Raising a lower bound a few operators at a time: 6 electrons in 5 orbitals of the triplet [CH]=N[CH]C with its C1–N bond stretched to 2.70 Å

The triplet C₃H₅N (SMILES [CH]=N[CH]C, with its heavy atoms numbered from the left), with its C1–N bond stretched from 1.27 to 2.70 Å. Its heavy atoms lie in the xy plane. We keep 6 electrons in 5 localized ROHF/6-31G* orbitals of the triplet, and freeze the other 24. Filled in the mean field: 1 = sp(C1), 2 = sp(N). Half filled: 3 = p(N), 4 = pz(C1). Empty: 5 = p(C1).

Let a_p and b_p remove an up and a down electron from orbital p, and E_pq = a_p†a_q + b_p†b_q. Then H = Σ h_pq E_pq + ½ Σ (pq|rs) (E_pq E_rs − δ_qr E_ps) is defined by these rounded integrals, with h_pq = h_qp and (pq|rs) = (qp|rs) = (rs|pq). Any others are set to zero. That can drop small repulsion integrals. With that and the rounding, this H is only a model of the active space. Energies are in millihartree.
h11 = −2307, h22 = −2654, h33 = −2197, h44 = −1966, h55 = −2039, h12 = −26, h13 = 19, h15 = −100, h23 = 75, h25 = 35, h35 = −8
(11|11) = 631, (11|22) = 225, (11|33) = 212, (11|44) = 536, (11|55) = 553, (22|22) = 755, (22|33) = 613, (22|44) = 206, (22|55) = 231, (33|33) = 644, (33|44) = 191, (33|55) = 210, (44|44) = 574, (44|55) = 530, (55|55) = 608
(12|12) = 2, (13|13) = 6, (14|14) = 91, (15|15) = 95, (23|23) = 94, (25|25) = 7, (35|35) = 6, (45|45) = 30
(11|12) = −2, (11|13) = 33, (11|15) = 3, (11|23) = −27, (11|25) = 19, (11|35) = −21, (22|13) = −29, (22|15) = 33, (22|25) = −49, (22|35) = 32, (33|13) = −30, (33|15) = 25, (33|23) = −2, (33|25) = −37, (33|35) = 37, (44|12) = −2, (44|13) = 28, (44|15) = 5, (44|23) = −20, (44|25) = 18, (44|35) = −19, (55|13) = 27, (55|15) = 9, (55|23) = −24, (55|25) = 21, (55|35) = −22
(12|15) = 7, (12|23) = −8, (13|15) = −9, (13|25) = 4, (13|35) = −4, (14|34) = 8, (14|45) = 2, (15|23) = −5, (15|35) = 7, (23|25) = 5, (23|35) = −5, (24|45) = 2, (25|35) = −5, (34|45) = −2

E₀ is the lowest energy of this finite-basis H for 6 electrons with total spin 1. ⟨H⟩ is linear in the moments γ_pq = ⟨E_pq⟩ and Γ(pq|rs) = ⟨E_pq E_rs⟩ − δ_qr γ_ps, the spin-free one- and two-electron reduced density matrices (RDMs). As H is real, we can take the state to be real, with γ_pq = γ_qp and Γ(pq|rs) = Γ(rs|pq) = Γ(qp|sr). Minimizing ⟨H⟩ over all values of the moments that meet a chosen set of necessary conditions is a semidefinite program, and gives a lower bound (the variational 2-RDM method, or bootstrap).

Our operators are the excitations E_pq, the triplet excitations M_pq = √6 b_p†a_q, the singlet pairs S_pq = b_q a_p + b_p a_q, the triplet pairs T_pq = √6 a_q a_p, the hole pairs S† and T†, and c_p = √2 a_p and c†. The square roots only clear fractions. Averaging a state over all directions of its spin leaves γ and Γ unchanged, so we always do so, for trial states too. Then γ and Γ determine the averages of our operators' products. Normal ordering gives
⟨E_pq†E_rs⟩ = δ_pr γ_qs + Γ(qp|rs)
⟨M_pq†M_rs⟩ = 3δ_pr γ_qs − Γ(qp|rs) − 2Γ(qs|rp)
⟨S_pq†S_rs⟩ = Γ(pr|qs) + Γ(ps|qr)
⟨T_pq†T_rs⟩ = Γ(pr|qs) − Γ(ps|qr)
For holes, add 2δ_pq w_rs + 2δ_rs w_pq − δ_ps w_rq − δ_rq w_ps to each Γ(pq|rs), where w = δ − γ.

The N-representability conditions that we impose are:
- Sum rules, two for the number of electrons and one for the total spin: Σ γ_pp = 6, Σ_r Γ(pq|rr) = 5γ_pq and Σ Γ(pq|qp) = −10.
- Box bounds: 0 ≤ γ_pp ≤ 2, 0 ≤ Γ(pp|qq) ≤ 4, and any other γ is within ±1 and Γ within ±2.
- ⟨A†A⟩ ≥ 0 for each single operator A above.
- The square O†O has ⟨O†O⟩ ≥ 0 for every real combination O of the operators in a chosen basis, so that their moment matrix ⟨A†B⟩ is positive semidefinite. It has a block for each type of operator, and the constant 1 counts as type E. Complete blocks give the P (S, T), Q (S†, T†) and G (E, M) conditions.

This H is small enough to diagonalize, so we do that first. To make a trial state, we take the main kets of the exact lowest state, and optimize and round their amplitudes. This trial state, which we don't normalize, gives an upper bound. In its kets, pq creates the singlet pair a_p†b_q† + a_q†b_p†, pp creates a_p†b_p†, and a lone p creates a_p†.
ψ = 50|11 22 3 4⟩ − 8|22 55 3 4⟩ − 2|13 22 4 5⟩ − |14 22 3 5⟩ + |22 33 4 5⟩
Its energy is U ≈ −8684.859, and its correlation energy, counted from its first ket, is 15.9. The orbitals hold 1.95, 2.00, 1.00, 1.00 and 0.05 electrons. By the gap we mean U minus the lower bound, and by a gain or loss a rise or fall of the lower bound. We also solve with complete blocks beforehand, and use that bound and E₀ to judge our progress and decide when to stop.

We start with the operators that come nearest to annihilating ψ, those whose ⟨A†A⟩ in ψ is under 0.3 times its average over all states with this number and spin:
Block E: E12, E13, E14, E15, E21, E23, E24, E25, E34, E35, E43, E45, E55
Block M: M11, M12, M13, M14, M15, M21, M22, M23, M24, M25, M35, M45, M55
Block S: S15, S25, S33, S34, S35, S44, S45, S55
Block S†: all but S35†, S45† and S55†
Block T: T15, T25, T35, T45
Block T†: all but T34†, T35† and T45†
Block c: c5
Block c†: c1†, c2†
The bound is then −9482.

At each step we look for single operators or small groups that would rule out the current minimizer, and shortlist them, mainly by cheap estimates that use ψ. We try each candidate by solving again, and keep the one that raises the bound most per operator. Those that we show or work through are picked afterwards: the winner, and a sample that favours large gains and violations. Choices are made before rounding, and ties or very near ties are broken arbitrarily. Gains, losses and computed bounds follow from the rounded gaps, so a very small gain or loss shows as zero. Moments, matrix entries, weights and other diagnostics are each rounded from unrounded values, so they can disagree in the last digits, or show as zero when small. Numbers are computed in floating point unless they are called proved. Proved bounds are rounded outwards, and the windows between them come from the printed numbers, as do percentages. By the minimizer we mean the optimal moments, taken near their analytic centre if they aren't unique.

In tables, O combines the new operators, and perhaps some already in the basis, so that its square has a negative average at the minimizer.

Steps 1 and 2, showing only what we keep:
step | gap | add | O | ⟨O†O⟩ | in ψ | gain
1 | 797 | S55† | S13† + S55† | −8.0 | 3.9 | 261
2 | 536 | E33 | E33 + 0.9 E15 − 0.8 E25 | −5.0 | 1.0 | 195

The dual solution is a certificate: it writes ⟨H⟩ as the bound plus nonnegative terms, such as weighted squares. A term's slack is its value in ψ, so the slacks add up to the gap and show where the bound, or ψ, falls short. In a tight certificate, an operator's square can therefore have a large weight only if the operator nearly annihilates ψ. A certificate's split into squares isn't unique, so squares that we quote in different places can come from different splits.

Step 3. The gap is 341. We try 43 candidates, and show 8.
Slack in each block or other part of the certificate, leaving out any that rounds to zero: box bounds 211, single operators 24, E 43, M 3, S 2, S† 57, T† 1.
Terms with most slack, taking at most one from each block: 31(2 + Γ(25|44)) has 62; the square of S55† + 0.87 S11† + 0.73 S15† − 0.66 S25† + … with weight 18 has 54.
(a) The minimizer has Γ(23|25) = −2 (0.00 in ψ; coefficient 10 in ⟨H⟩, counting every term with this moment) and Γ(13|15) = 2 (0.02 in ψ; coefficient −18 in ⟨H⟩). For A = S35†, B = S22† and C = S11†,
⟨A†A⟩ = 2 − γ33 − γ55 + Γ(33|55) + Γ(35|53) = 0.84
⟨A†B⟩ = 2Γ(23|25) = −4, ⟨B†B⟩ = 4 − 4γ22 + 2Γ(22|22) = 0.02
⟨A†C⟩ = 2Γ(13|15) = 4, ⟨B†C⟩ = 2Γ(12|12) = −0.05, ⟨C†C⟩ = 4 − 4γ11 + 2Γ(11|11) = 0.12
So O = A + 0.8B − 0.7C has ⟨O†O⟩ = −11, against 1.0 in ψ.
Adding S35† would constrain Γ(13|15), Γ(15|23), Γ(23|25), Γ(23|35) and 2 more, whose box-bound terms have slack 36 + 20 + 20 + 20 + 31 = 127. It gains 112.
(b) The minimizer has Γ(13|15) = 2 (0.02 in ψ; coefficient −18 in ⟨H⟩), Γ(11|55) = 1.80 (0.00 in ψ), γ11 = 1.88, γ55 = 1.00, Γ(11|33) = 2.13, Γ(13|31) = −1.10 and Γ(15|51) = −0.89. For O = M15 + 0.8 M31,
⟨O†O⟩ = [3γ55 − 2Γ(11|55) − Γ(15|51)] + 0.64[3γ11 − 2Γ(11|33) − Γ(13|31)] − 4.8Γ(13|15) = 0.29 + 1.59 − 9.60 = −7.72, against 1.9 in ψ.
Adding M31 would constrain Γ(13|15), Γ(15|23), Γ(13|25) and Γ(13|35), whose box-bound terms have slack 36 + 20 + 16 + 15 = 87. It gains 42.
Gains from other candidates: E11 → 82; E22 → 42; E44 → 166; M32 → 64; T14 → 10; T35† → 64.
We keep E44, which counts the electrons in pz(C1). To see why E44 and E33 go together, note that E44|11 22 3 4⟩ = E33|11 22 3 4⟩. So this ket of ψ is annihilated by E44 − E33. Its square averages to less than 0.001 in ψ, against 1.0 for E44 alone. The new certificate has E44 in the square of E33 − 0.92 E44 − 0.67 E25 + 0.19 E35 + …, with weight 43, and its cross terms with E44 supply −15 of the coefficient −38 of Γ(35|44) in ⟨H⟩.

Step 4. The gap is 174.5. We try 45 candidates, and show 9.
Terms with most slack: 18(2 − Γ(13|15)) has 36; 10(2 − Γ(15|23)) has 20.
The off-diagonal moments that lower the minimizer's energy most, relative to ψ, are Γ(15|51) = −0.39 (0.00 in ψ; coefficient 95 in ⟨H⟩), Γ(13|15) = 2 (0.02 in ψ; coefficient −18 in ⟨H⟩), Γ(11|25) = −0.86 (0.00 in ψ; coefficient 38 in ⟨H⟩) and γ25 = −0.42 (0.00 in ψ; coefficient 70 in ⟨H⟩).
The minimizer has Γ(13|25) = −2 (0.00 in ψ; coefficient 8 in ⟨H⟩) and Γ(15|23) = 2 (0.00 in ψ; coefficient −10 in ⟨H⟩). For A = T12† and B = T35†,
⟨A†A⟩ = 6 − 3γ11 − 3γ22 + Γ(11|22) − Γ(12|21) = 0.05
⟨A†B⟩ = Γ(13|25) − Γ(15|23) = −4, ⟨B†B⟩ = 6 − 3γ33 − 3γ55 + Γ(33|55) − Γ(35|53) = 2.01
So O = A + 0.8B has ⟨O†O⟩ = −5.1, against 1.9 in ψ.
Adding T35† would constrain Γ(15|23), Γ(23|35), Γ(13|25) and Γ(13|35), whose box-bound terms have slack 20 + 20 + 16 + 15 = 71. It gains 42.8.
Other candidates:
add | O | ⟨O†O⟩ | in ψ | gain
E31 | E31 − 0.8 E15 − 0.7 E35 | −4.8 | 0.92 | 58.7
E42 | E45 + 0.9 E42 | −3.7 | 0.84 | 8.7
M31 | M15 + 0.9 M31 | −8.3 | 2.4 | 50.6
M32 | M25 − 0.8 M32 | −7.6 | 1.9 | 41.3
M54 | M24 − 0.7 M54 | −3.3 | 1.4 | 13.9
S11 | S35 − 0.7 S11 | −3.2 | 1.9 | 34.1
S35† | S22† + 0.9 S35† | −6.3 | 0.79 | 93.8
T14 | T45 + 0.8 T14 | −1.0 | 2.0 | 2.4
We keep S35†, which puts a singlet pair into p(N) and p(C1).

Step 5. The gap is 80.7. We try 35 candidates, and show 10.
Terms with most slack: 12(2 − Γ(15|23)) has 24; the square of S11† + 0.44 S55† + 0.4 S44† + 0.26 S15† + … with weight 50 has 15.
Off the diagonal, the energy is lowered most by Γ(15|51) = −0.28 (0.00 in ψ; coefficient 95 in ⟨H⟩), Γ(11|25) = −0.69 (0.00 in ψ; coefficient 38 in ⟨H⟩), γ25 = −0.34 (0.00 in ψ; coefficient 70 in ⟨H⟩) and Γ(15|23) = 2 (0.00 in ψ; coefficient −10 in ⟨H⟩).
The minimizer has Γ(24|45) = −2 (0.00 in ψ; coefficient 4 in ⟨H⟩). For A = S24† and B = S45†,
⟨A†A⟩ = 2 − γ22 − γ44 + Γ(22|44) + Γ(24|42) = 0.23
⟨A†B⟩ = −γ25 + Γ(24|45) + Γ(25|44) = −2.12, ⟨B†B⟩ = 2 − γ44 − γ55 + Γ(44|55) + Γ(45|54) = 0.58
So O = A + 0.9B has ⟨O†O⟩ = −3.1, against 0.79 in ψ.
Adding S45† would constrain Γ(24|45) and Γ(14|45), whose box-bound terms have slack 8 + 8 = 16. It gains 14.8.
Other candidates:
add | O | ⟨O†O⟩ | in ψ | gain
E11 | E33 − 0.6 E55 − 0.4 E11 | −0.31 | 0.041 | 16.8
E32 | E15 − 0.8 E32 | −2.4 | 0.69 | 30.8
E42 | E45 + 0.8 E42 | −3.2 | 0.67 | 8.5
E52 | E13 + 0.7 E52 | −2.0 | 1.0 | 32.1
M41 | M45 − 0.6 M41 | −0.23 | 1.1 | 0.3
M42 | M45 − 0.7 M42 | −0.42 | 1.5 | 0.5
M44 | M25 − 0.8 M44 | −5.3 | 1.9 | 15.9
M51 | M23 + 0.7 M15 − 0.6 M51 | −0.83 | 1.4 | 6.2
T35† | T12† + 0.8 T35† | −5.0 | 1.9 | 38.0
We keep T35†, which puts a triplet pair into p(N) and p(C1).

Step 6. The gap is 42.7. We try 34 candidates, and show 10.
Slack by part: box bounds 16.0, E 7.1, M 1.0, S 2.2, S† 13.2, T† 3.2.
Terms with most slack: the square of S11† + 0.35 S55† + 0.33 S44† + 0.3 S15† + … with weight 63 has 10; 4.0(2 + Γ(24|45)) has 8.
(a) The minimizer has Γ(24|45) = −2 (0.00 in ψ; coefficient 4 in ⟨H⟩). For A = S24† and B = S45†,
⟨A†A⟩ = 2 − γ22 − γ44 + Γ(22|44) + Γ(24|42) = 0.14
⟨A†B⟩ = −γ25 + Γ(24|45) + Γ(25|44) = −2.05, ⟨B†B⟩ = 2 − γ44 − γ55 + Γ(44|55) + Γ(45|54) = 0.69
So O = A + 0.9B has ⟨O†O⟩ = −3.0, against 0.79 in ψ.
Adding S45† gains 14.5.
(b) The minimizer has Γ(24|45) = −2 (0.00 in ψ; coefficient 4 in ⟨H⟩), γ44 = 0.91, Γ(24|42) = −0.91 and Γ(45|54) = −0.39. For O = E24 + 0.9 E54,
⟨O†O⟩ = [γ44 + Γ(24|42)] + 0.81[γ44 + Γ(45|54)] + 1.8Γ(24|45) = 0.00 + 0.42 − 3.60 = −3.18, against 0.79 in ψ.
Adding E54 gains 14.7.
Gains from other candidates: E11 → 14.1; E22 → 1.3; M31 → 0.6; M42 → 2.2; M44 → 14.5; M51 → 0.4; T24 → 2.0; T45† → 10.2.
We keep E54, which moves an electron from pz(C1) to p(C1).

If a square averages to −v at the minimizer, forcing it up to zero should raise the bound by about kv²/2, where k is its stiffness. A new operator often gains more than that, since it allows other squares too. One extra solve gives the stiffness of every square: 1/k = gᵀ(∇²Φ)⁻¹g, where g is the gradient of that average with respect to the independent moments, and Φ = −μ Σ log det is the interior-point solver's barrier, summed over the blocks and scalar inequalities, at the central path's point with μ = gap/200. These estimates can be a poor guide, so we leave them out at steps where box bounds account for much of the gap, and out of a step's table, or its set of worked examples, if that has an estimate far above the gap.

Step 7. The gap is 27.97. We try 34 candidates, and show 10.
Terms with most slack: the square of S11† + 0.36 S55† + 0.33 S44† + 0.32 S15† + … with weight 62 has 10; the square of E33 − 0.65 E44 − 0.61 E55 − 0.5 E25 + … with weight 47 has 7; the square of T12† + 0.92 T23† − 0.21 T25† + 0.19 T35† + … with weight 24 has 2.4.
(a) The minimizer has Γ(55|55) = 0.01 (0.05 in ψ), Γ(15|15) = −0.40 (−0.31 in ψ; coefficient 95 in ⟨H⟩) and Γ(11|11) = 1.83. For O = S55 + 0.2 S11,
⟨O†O⟩ = 2Γ(55|55) + 0.08Γ(11|11) + 0.8Γ(15|15) = 0.020 + 0.146 − 0.320 = −0.154, against 0.006 in ψ.
Adding S11 would give the enlarged matrix the lowest eigenvalue −0.17, whose eigenvector's square has stiffness 230, which suggests a gain of 3.3. It gains 3.42.
(b) The minimizer has Γ(33|55) = 0.51 (0.05 in ψ), γ11 = 1.84, γ33 = 1.01, γ55 = 0.39, Γ(11|33) = 1.94, Γ(11|55) = 0.47 and Γ(33|33) = 0.03. For O = E33 − 0.6 E55 − 0.4 E11,
⟨O†O⟩ = [γ33 + Γ(33|33)] + 0.36[γ55 + Γ(55|55)] + 0.16[γ11 + Γ(11|11)] − 1.2Γ(33|55) − 0.8Γ(11|33) + 0.48Γ(11|55) = 1.040 + 0.144 + 0.587 − 0.612 − 1.552 + 0.226 = −0.167, against 0.041 in ψ.
Adding E11 would give eigenvalue −0.17 and stiffness 340, so we expect 4.9. It gains 14.48.
Gains from other candidates: the constant → 7.42; M31 → 0.56; M33 and M44 → 0.99; M34 → 0.04; M53 → 0.68; S12 → 0.18; S24 → 0.12; S45† → 0.36.
We keep E11, which counts the electrons in sp(C1). The sum E11 + E55 counts the electrons in sp(C1) and p(C1) together, and that number fluctuates much less than its parts: its variance is 0.0004 in ψ, against 0.10 for E11 alone. The new certificate has E11 in the square of E33 − 0.41 E44 − 0.4 E55 − 0.3 E11 + 0.15 E23 + …, with weight 183, and its cross terms with E11 supply −16 of the coefficient −54 of Γ(11|23) in ⟨H⟩.

Step 8. The gap is 13.49. We try 32 candidates, and show 12.
Terms with most slack: the square of S11† + 0.27 S55† + 0.26 S44† − 0.2 S23† + … with weight 85 has 4.3; the square of S55 + 0.11 S15 + 0.08 S44 + 0.05 S33 + … with weight 17 has 1.7.
(a) The minimizer has Γ(55|55) = 0.00 (0.05 in ψ), Γ(15|15) = −0.43 (−0.31 in ψ; coefficient 95 in ⟨H⟩) and Γ(11|11) = 1.87. For O = S55 + 0.2 S11,
⟨O†O⟩ = 2Γ(55|55) + 0.08Γ(11|11) + 0.8Γ(15|15) = 0.00 + 0.15 − 0.34 = −0.19, against 0.006 in ψ.
Adding S11 would give eigenvalue −0.19 and stiffness 300, so we expect 5.4. It gains 3.90.
(b) The minimizer has Γ(55|55) = 0.0009 (0.05 in ψ), Γ(22|33) = 1.99, Γ(23|32) = −0.99, Γ(23|33) = 0.068, Γ(25|35) = 0.0149, Γ(33|33) = 0.023 and Γ(35|35) = −0.0024. For O = S55 + 0.3 S33 − 0.07 S23,
⟨O†O⟩ = 2Γ(55|55) + 0.18Γ(33|33) + 0.0049[Γ(22|33) + Γ(23|32)] + 1.2Γ(35|35) − 0.28Γ(25|35) − 0.084Γ(23|33) = 0.0018 + 0.0041 + 0.0049 − 0.0029 − 0.0042 − 0.0057 = −0.0020, against 0.10 in ψ.
Adding S23 would give eigenvalue −0.010 and stiffness 440, so we expect 0.02. It gains 0.07.
(c) The minimizer has Γ(11|55) = 0.20 (0.00 in ψ) and Γ(13|55) = −0.08 (0.00 in ψ; coefficient 54 in ⟨H⟩). For A = M15, B = M35 and C = M51,
⟨A†A⟩ = 3γ55 − 2Γ(11|55) − Γ(15|51) = 0.30
⟨A†B⟩ = −2Γ(13|55) − Γ(15|53) = 0.15, ⟨B†B⟩ = 3γ55 − 2Γ(33|55) − Γ(35|53) = 0.23
⟨A†C⟩ = −3Γ(15|15) = 1.30, ⟨B†C⟩ = −3Γ(15|35) = 0.05, ⟨C†C⟩ = 3γ11 − 2Γ(11|55) − Γ(15|51) = 5.36
So O = A − 0.5B − 0.2C has ⟨O†O⟩ = −0.088, against 0.033 in ψ.
Adding M51 would give eigenvalue −0.089 and stiffness 67, so we expect 0.27. It gains 0.51.
Gains from other candidates: E32 → 0.40; E41 → 0.23; E51 → 3.26; M31, M33 and M51 → 1.26; M33 → 0.29; M33, M44 and M51 → 1.88; M33 and M51 → 1.17; M44 → 0.14; S45† → 0.32.
We keep S11, which takes a singlet pair from sp(C1). Note that S55|22 55 3 4⟩ = S11|11 22 3 4⟩. These kets have amplitudes −8 and 50 in ψ, so they cancel in S55 + 0.16 S11. Its square averages to 0 in ψ, against 0.10 for S55 alone. The new certificate has S11 in the square of S55 + 0.22 S11 + 0.12 S44 + 0.05 S15 + …, with weight 24, and its cross terms with S11 supply 21 of the coefficient 95 of Γ(15|15) in ⟨H⟩.

Step 9. The gap is 9.59. We try 32 candidates.
As a check, we then solve for each operator not yet in block E, with these gains: the constant → 1.00; E22 → 1.00; E31 → 0.39; E32 → 0.51; E41 → 0.00; E42 → 0.02; E51 → 0.99; E52 → 0.16; E53 → 0.04.
And for each not yet in block M: M31 → 0.15; M32 → 0.02; M33 → 0.26; M34 → 0.03; M41 → 0.00; M42 → 0.00; M43 → 0.00; M44 → 0.26; M51 → 0.06; M52 → 0.01; M53 → 0.07; M54 → 0.02.
And for each not yet in block S: S12 → 0.01; S13 → 0.35; S14 → 0.01; S22 → 0.00; S23 → 0.06; S24 → 0.24.
And for each not yet in block S†: S45† → 0.03.
And for each not yet in block T†: T34† → 0.03; T45† → 0.00.
The best of these is also the best of our candidates. We keep the constant.

Step 10. The gap is 8.59. We try 32 candidates, and show 8.
Terms with most slack: the square of S11† + 0.29 S44† + 0.24 S55† + 0.23 S13† + … with weight 70 has 1.9; the square of T12† − 0.23 T23† − 0.22 T13† − 0.12 T25† + … with weight 51 has 1.1; the square of S45 − 0.06 S34 with weight 33 has 0.9.
(a) The minimizer has Γ(13|35) = 0.35 (0.06 in ψ; coefficient −8 in ⟨H⟩), Γ(35|53) = −0.078 (−0.03 in ψ; coefficient 6 in ⟨H⟩), γ11 = 1.90, γ15 = 0.01, γ55 = 0.141 and Γ(13|31) = −0.85. For O = E35 − 0.3 E31,
⟨O†O⟩ = [γ55 + Γ(35|53)] + 0.09[γ11 + Γ(13|31)] − 0.6[γ15 + Γ(13|35)] = 0.063 + 0.095 − 0.216 = −0.058, against 0.085 in ψ.
Adding E31 would give eigenvalue −0.062 and stiffness 54, so we expect 0.10. It gains 0.32.
(b) The minimizer has Γ(15|15) = −0.411 (−0.31 in ψ; coefficient 95 in ⟨H⟩), Γ(15|51) = −0.053 (0.00 in ψ; coefficient 95 in ⟨H⟩), Γ(15|23) = 0.068 (0.00 in ψ; coefficient −10 in ⟨H⟩), γ33 = 1.002, Γ(15|32) = 0.001 and Γ(23|32) = −0.998. For O = E15 − 0.9 E23 + 0.3 E51,
⟨O†O⟩ = [γ55 + Γ(15|51)] + 0.81[γ33 + Γ(23|32)] + 0.09[γ11 + Γ(15|51)] − 1.8Γ(15|32) + 0.6Γ(15|15) − 0.54Γ(15|23) = 0.088 + 0.003 + 0.166 − 0.002 − 0.247 − 0.037 = −0.029, against 0.039 in ψ.
Adding E51 would give eigenvalue −0.024 and stiffness 1100, so we expect 0.32. It gains 0.79.
(c) The minimizer has Γ(11|55) = 0.090 (0.00 in ψ), Γ(15|33) = 0.00 and Γ(33|33) = 0.01. For O = M15 + 0.2 M33 − 0.2 M51,
⟨O†O⟩ = [3γ55 − 2Γ(11|55) − Γ(15|51)] + 0.04[3γ33 − 3Γ(33|33)] + 0.04[3γ11 − 2Γ(11|55) − Γ(15|51)] − 0.32[2Γ(13|35) + Γ(15|33)] + 1.2Γ(15|15) = 0.296 + 0.119 + 0.223 − 0.224 − 0.493 = −0.079, against 0.10 in ψ.
Adding M33 and M51 would give eigenvalue −0.10 and stiffness 90, so we expect 0.45. They gain 0.66, and separately they gain 0.25 and 0.15.
Gains from other candidates: M44 → 0.19; M53 → 0.08; S13 → 0.45; S14 → 0.03; S45† → 0.07.
We keep E51, which moves an electron from sp(C1) to p(C1). Note that E15|22 55 3 4⟩ = E51|11 22 3 4⟩. These kets have amplitudes −8 and 50 in ψ, so they cancel in E15 + 0.16 E51. Its square averages to 0.00079 in ψ, against 0.051 for E15 alone. The new certificate has E51 in the square of E15 − 0.92 E23 + 0.24 E51 + 1.82 + …, with weight 30.

Step 11. The gap is 7.80. We try 25 candidates, and show 9.
Slack by part: E 1.6, M 0.3, S 1.1, S† 4.0, T† 0.8.
(a) The minimizer has Γ(13|35) = 0.342 (0.06 in ψ; coefficient −8 in ⟨H⟩), γ11 = 1.90, γ15 = 0.010, γ55 = 0.132, Γ(13|31) = −0.86 and Γ(35|53) = −0.058. For O = E35 − 0.3 E31,
⟨O†O⟩ = [γ55 + Γ(35|53)] + 0.09[γ11 + Γ(13|31)] − 0.6[γ15 + Γ(13|35)] = 0.074 + 0.094 − 0.211 = −0.043, against 0.085 in ψ.
Adding E31 would give eigenvalue −0.048 and stiffness 72, so we expect 0.08. It gains 0.23.
(b) The minimizer has Γ(11|33) = 1.89, Γ(15|33) = 0.009 and Γ(33|55) = 0.133. For O = S35 − 0.3 S13,
⟨O†O⟩ = [Γ(33|55) + Γ(35|53)] + 0.09[Γ(11|33) + Γ(13|31)] − 0.6[Γ(13|35) + Γ(15|33)] = 0.075 + 0.093 − 0.211 = −0.043, against 0.086 in ψ.
Adding S13 would give eigenvalue −0.066 and stiffness 93, so we expect 0.20. It gains 0.36.
Gains from other candidates: M31 → 0.03; M33 → 0.24; M33 and M44 → 0.59; M33, M44 and M51 → 1.04; M33 and M51 → 0.60; M51 → 0.04; S45† → 0.04.
We keep S13, which takes a singlet pair from sp(C1) and p(N). The new certificate has S13 in the square of S35 − 0.99 S55 + 0.68 S33 − 0.28 S13 + …, with weight 4.9, and its cross terms with S13 supply 5.4 of the coefficient 14 of Γ(15|35) in ⟨H⟩.

Step 12. The gap is 7.44. We try 25 candidates, and show 9.
(a) The minimizer has Γ(22|55) = 0.29 (0.11 in ψ). For A = M25, B = M11 and C = M44,
⟨A†A⟩ = 3γ55 − 2Γ(22|55) − Γ(25|52) = 0.0026
⟨A†B⟩ = −Γ(11|25) − 2Γ(12|51) = 0.0000, ⟨B†B⟩ = 3γ11 − 3Γ(11|11) = 0.004
⟨A†C⟩ = −2Γ(24|45) − Γ(25|44) = 0.115, ⟨B†C⟩ = −Γ(11|44) − 2Γ(14|41) = 0.10, ⟨C†C⟩ = 3γ44 − 3Γ(44|44) = 2.86
So O = A + 0.7B − 0.06C has ⟨O†O⟩ = −0.0073, against 0.014 in ψ.
Adding M44 would give eigenvalue −0.0081 and stiffness 2000, so we expect 0.07. It gains 0.14.
(b) The minimizer has Γ(11|55) = 0.11 (0.00 in ψ) and Γ(13|35) = 0.30 (0.06 in ψ; coefficient −8 in ⟨H⟩). For A = M15, B = M33, C = M51 and D = M44,
⟨A†A⟩ = 3γ55 − 2Γ(11|55) − Γ(15|51) = 0.291
⟨A†B⟩ = −2Γ(13|35) − Γ(15|33) = −0.61, ⟨B†B⟩ = 3γ33 − 3Γ(33|33) = 2.98
⟨A†C⟩ = −3Γ(15|15) = 1.21, ⟨B†C⟩ = −2Γ(13|35) − Γ(15|33) = −0.61, ⟨C†C⟩ = 3γ11 − 2Γ(11|55) − Γ(15|51) = 5.54
⟨A†D⟩ = −2Γ(14|45) − Γ(15|44) = 0.06, ⟨B†D⟩ = −Γ(33|44) − 2Γ(34|43) = 0.94, ⟨C†D⟩ = −2Γ(14|45) − Γ(15|44) = 0.06, ⟨D†D⟩ = 3γ44 − 3Γ(44|44) = 2.86
So O = A + 0.2B − 0.2C − 0.1D has ⟨O†O⟩ = −0.066, against 0.085 in ψ.
Adding M33, M44 and M51 would give eigenvalue −0.078 and stiffness 140, so we expect 0.43. They gain 0.98, and separately they gain 0.11, 0.14 and 0.01.
Gains from other candidates: E31 → 0.09; M31 → 0.08; M31 and M33 → 0.16; M33 and M51 → 0.50; M53 → 0.03; S24 → 0.05; S45† → 0.02.
We keep M33, M44 and M51. Note that M15|22 55 3 4⟩ = −M51|11 22 3 4⟩. These kets have amplitudes −8 and 50 in ψ, so they cancel in M15 − 0.16 M51. Its square averages to 0.0056 in ψ, against 0.15 for M15 alone. The new certificate has M51 in the square of M21 + 0.97 M15 + 0.81 M23 − 0.19 M51 + …, with weight 9.2, and its cross terms with M51 supply 6.8 of the coefficient 38 of Γ(11|25) in ⟨H⟩.

With 14 operators added, the bound is −8691.32 and the gap is 6.46. We stop here, because little is left to gain in this way.

To judge what completing one block would gain, we can add up kv²/2 over the negative eigenvectors that it would have at the last minimizer:
block | lowest eigenvalue | Σ kv²/2 | gain
E | −0.0085 | 0.05 | 0.28
M | −0.0055 | 0.01 | 0.07
S | −0.0025 | 0.02 | 0.06
S† | −0.0020 | 0.01 | 0.03
T | 0.17 | 0 | 0.00
T† | 0 | 0 | 0.00
Completing every block, which gives all of P, Q and G, would leave a gap of 6.07. Adding the T1 and T2 conditions as well, ⟨O†O + OO†⟩ ≥ 0 for every cubic O, would leave 0.765.

To see which of the first 11 choices still matter, we take each out of the final basis in turn:
operators | gain when added | loss if removed now
S55† | 261 | 46.6
E33 | 195 | 0.22
E44 | 166 | 84.0
S35† | 93.8 | 22.89
T35† | 38.0 | 0.20
E54 | 14.7 | 0.03
E11 | 14.48 | 8.56
S11 | 3.90 | 1.68
1 | 1.00 | 0.55
E51 | 0.79 | 0.68
S13 | 0.36 | 0.30

The sum-of-squares certificate for the conditions that we chose, rounded to rational numbers and verified in exact arithmetic, proves E₀ ≥ −8691.33. These are some of its main squares:
weight | operator | slack
171 | E44 + 0.99 E55 + 0.91 E11 − 2.39 + … | 0.3
71 | S11† + 0.3 S44† + 0.22 S55† + 0.15 S13† + … | 1.0
52 | E21 − 0.73 E23 + 0.34 E15 − 0.19 + … | 0.1
21 | S55 + 0.2 S11 + 0.13 S44 − 0.09 S35 + … | 0.3
15 | M11 + 0.86 M25 + 0.53 M15 + 0.18 M22 + … | 0.4
5.0 | M21 + 0.76 M15 − 0.18 M35 − 0.15 M51 + … | 0.1
The sum E11 + E55 counts the electrons in sp(C1) and p(C1) together, and that number fluctuates much less than its parts: its variance is 0.0004 in ψ, against 0.10 for E55 alone.

With the trial state, we have proved −8691.33 ≤ E₀ ≤ −8684.85, a window of 6.48, or 41% of ψ's correlation energy. Our earlier diagonalization gave E₀ ≈ −8685.58, so the lower bound is off by 5.75 and the upper by 0.73.